Weighted cluster bounds for the Emery model on the CuO chain

Spin-½ holes move on an infinite one-dimensional lattice with sites A and B in each cell. A is copper, and the rest oxygen. Each cell's bonds, with the far end's cell offset in brackets, are A–B, B–A(1). Each site has two bonds.

  H = Σ_bonds [−t T_ij + V n_i n_j] + Σ_sites [U d_i + ε n_i],

with T_ij = Σ_σ (c†_iσ c_jσ + h.c.), n_i = n_i↑ + n_i↓ and d_i = n_i↑ n_i↓. Here t = 1 and V = 0.5; U = 8, ε = 0 on A; U = 3, ε = 3 on B. There are n = 1/2 holes per site, or 1 per cell, and e is the ground-state energy per site. How well do clusters of 2 to 8 sites bound e from below?

Bounds are rounded outwards (lower ones down, upper ones up), and levels are rounded down unless marked “about”. Unless stated otherwise, gaps and percentages come from the printed numbers.

Single bonds. Sharing each site's terms equally among its bonds writes H as a sum of two-site operators h.
  2 per cell (1 = A, 2 = B): h = −T_12 + 0.5 n_1 n_2 + 4 d_1 + 1.5 d_2 + 1.5 n_2. Its covalent and two ionic singlets form [[2, −√2, −√2], [−√2, 4, 0], [−√2, 0, 4.5]]. With N = 0 to 4 holes the lowest levels are 0, −0.5, 0.8256, 6 − 0.5√5 ≥ 4.8819 and 10.5.
A bond holds N = 1 on average, and that level lies on the levels' lower convex hull, so e ≥ −0.5.

Upper bounds come from trial states. Uncorrelated sites, filled at random so as to minimize just the on-site terms, have energy 0. A Hartree–Fock state in a doubled cell (local spins up to 0.44, hardly any net spin) gives e ≤ −0.25600. Matrix-product states of bond dimension 16 and 40 give e ≤ −0.26420 and −0.26434. A gap is the distance from a lower bound to −0.26434, relative to the energy 0.26434 gained over the uncorrelated sites.

Anderson's clusters. Averaging a ground state over the lattice's symmetries keeps its energy and gives equivalent terms equal means. So if a cluster operator h has the same total coefficient, for each type of term, as one cell of H − μ Σ n_i, then 2e − μ = ⟨h⟩, which is at least the lowest level λ of h over all sectors of particle number and Sᶻ. Each bound has its own best μ, and a cluster's means refer to a mixture of the lowest states of h with the right density. The table gives the lower bound on e when each total is shared equally, and when the shares are optimized. Sites are named by position, so B1 is site B of cell 1.
row | sites | bonds | largest sector | equal weights | optimized | gap | seconds
(a) | A0 B0 A1 | 2 | 9 | −0.30232 | −0.30232 | 14% | <0.1
(b) | A0 B0 A1 B1 | 3 | 36 | −0.35445 | −0.30101 | 14% | <0.1
(c) | A0 B0 A1 B1 A2 | 4 | 100 | −0.27996 | −0.27182 | 2.8% | 0.1
(d) | A0 B0 A1 B1 A2 B2 | 5 | 400 | −0.31299 | −0.27074 | 2.4% | 0.6
(e) | A0 B0 A1 B1 A2 B2 A3 | 6 | 1225 | −0.27685 | −0.26772 | 1.3% | 0.9
(f) | A0 B0 A1 B1 A2 B2 A3 B3 | 7 | 4900 | −0.30139 | −0.26766 | 1.3% | 32
With equal weights (b), (d) and (f) each lose to some smaller cluster. Optimized, (c) with 5 sites beats every equal-weight row.

Number the sites as listed, from 1. Row (b) has bonds 12 23 34. Its optimized weights, at μ = 0.36, round to
  h = −1.03 T_12 − 0.68 T_23 − 0.29 T_34 + 3.19 d_1 + 4.81 d_3 + 3.04 d_2 − 0.04 d_4 − 0.51 n_1 n_2 + 1.48 n_2 n_3 + 0.03 n_3 n_4 + 2.36 n_2 + 0.28 n_4 + 0.29 n_1 − 0.65 n_3.
With 0, 1, 2, … holes the lowest levels are about 0.00, −0.914, −0.962, −0.71, −0.33, 1.83, 5.48, 11.50, 19.56. The proved minimum gives e ≥ [−0.96203 + 0.36]/2 ≥ −0.30102. A separate certificate, not shown, has less rounded coefficients, and its own minimum over all particle numbers gives −0.30101.

Row (c) has bonds 12 23 34 45. Its optimized weights, at μ = 0.81, round to
  h = −0.73(T_12 + T_45)/2 − 1.27(T_23 + T_34)/2 + 1.61(d_1 + d_5)/2 + 6.39 d_3 + 3(d_2 + d_4)/2 + 0.18(n_1 n_2 + n_4 n_5)/2 + 0.82(n_2 n_3 + n_3 n_4)/2 + 2.19(n_2 + n_4)/2 + 0.11(n_1 + n_5)/2 − 0.92 n_3.
The levels are about 0.00, −1.28, −1.354, −1.354, −0.75, 0.03, 1.46, 3.52, 6.58, 10.43, 17.76. The proved minimum gives e ≥ [−1.35405 + 0.81]/2 ≥ −0.27203. A separate certificate with less rounded coefficients gives −0.27182.

Row (d) has bonds 12 23 34 45 56. Its optimized weights, at μ = 0.93, round to
  h = −0.31 T_12 − 0.58 T_23 − 0.62 T_34 − 0.4 T_45 − 0.09 T_56 + 0.52 d_1 + 5.88 d_3 + 1.6 d_5 + 1.32 d_2 + 1.74 d_4 − 0.06 d_6 + 0.08 n_1 n_2 + 0.36 n_2 n_3 + 0.46 n_3 n_4 + 0.23 n_4 n_5 − 0.13 n_5 n_6 + 0.94 n_2 + 0.98 n_4 + 0.15 n_6 + 0.06 n_1 − 0.89 n_3 − 0.1 n_5.
The levels are about 0.00, −1.24, −1.461, −1.472, −1.467, −1.459, −1.00, −0.07, 1.29, 3.48, 6.37, 10.42, 17.28. The proved minimum gives e ≥ [−1.47155 + 0.93]/2 ≥ −0.27078. A separate certificate with less rounded coefficients gives −0.27074.

Row (e) has bonds 12 23 34 45 56 67. In its certificate, at μ = 1.114, h is the sum over rows of the coefficient times the average of the operators.
operators | equal share | mean at equal shares (uncertified) | optimized coefficient, rounded
T_ij, total −2:
  T_12, T_67 | 1/3 | 0.58 | −0.313
  T_23, T_56 | 1/3 | 0.54 | −0.676
  T_34, T_45 | 1/3 | 0.48 | −1.011
d_i on A, total 8:
  d_1, d_7 | 1/2 | 0.002 | 0.312
  d_3, d_5 | 1/2 | 0.005 | 7.688
d_i on B, total 3:
  d_2, d_6 | 2/3 | 0.005 | 1.486
  d_4 | 1/3 | 0.002 | 1.514
n_i n_j, total 1:
  n_1 n_2, n_6 n_7 | 1/3 | 0.06 | 0.07
  n_2 n_3, n_5 n_6 | 1/3 | 0.07 | 0.415
  n_3 n_4, n_4 n_5 | 1/3 | 0.05 | 0.515
n_i on B, total 1.886:
  n_2, n_6 | 2/3 | 0.15 | 0.925
  n_4 | 1/3 | 0.12 | 0.961
n_i on A, total −1.114:
  n_1, n_7 | 1/2 | 0.88 | 0.071
  n_3, n_5 | 1/2 | 0.84 | −1.185
The levels are about 0.00, −0.94, −1.647, −1.649, −1.649, −1.50, −1.35, −0.73, −0.04, 1.25, 2.78, 4.54, 7.61, 11.88, 16.54. The proved minimum gives e ≥ [−1.64945 + 1.114]/2 ≥ −0.26773. A separate certificate with less rounded coefficients gives −0.26772. Equal weights let ⟨T_12⟩ exceed ⟨T_34⟩ by 0.10, and the optimum brings both to about 0.51.

Reweighting (e) gains 0.00913, or 73% of its gap at equal weights. By the unrounded bounds of separate runs, reweighting only n_i gives 21% of that gain, only T_ij gives 20%, only d_i gives 10% and only n_i n_j gives 8%. Reweighting all but n_i gives 67%, all but T_ij gives 62%, all but d_i gives 57% and all but n_i n_j gives 99%.

The gap 0.00338 of (e) splits among the terms of H by the difference of their uncertified means:
term | coefficient per site | mean in the bound | in the best trial state | part of the gap
T_ij | −1 | 0.50654 | 0.49360 | 0.01294
d_i on A | 4 | 0.00283 | 0.00246 | −0.00148
d_i on B | 1.5 | 0.00366 | 0.00330 | −0.00054
n_i n_j | 0.5 | 0.05677 | 0.05505 | −0.00086
n_i on B | 1.5 | 0.12909 | 0.12462 | −0.00671
These approximate parts add up to 0.00335.

Result: −0.26766 ≤ e ≤ −0.26434, a gap of 1.3%. The lower bound comes from row (f), by a separate certificate that is not shown. The best mean-field energy found, −0.25600, is too high by 0.00834 to 0.01166.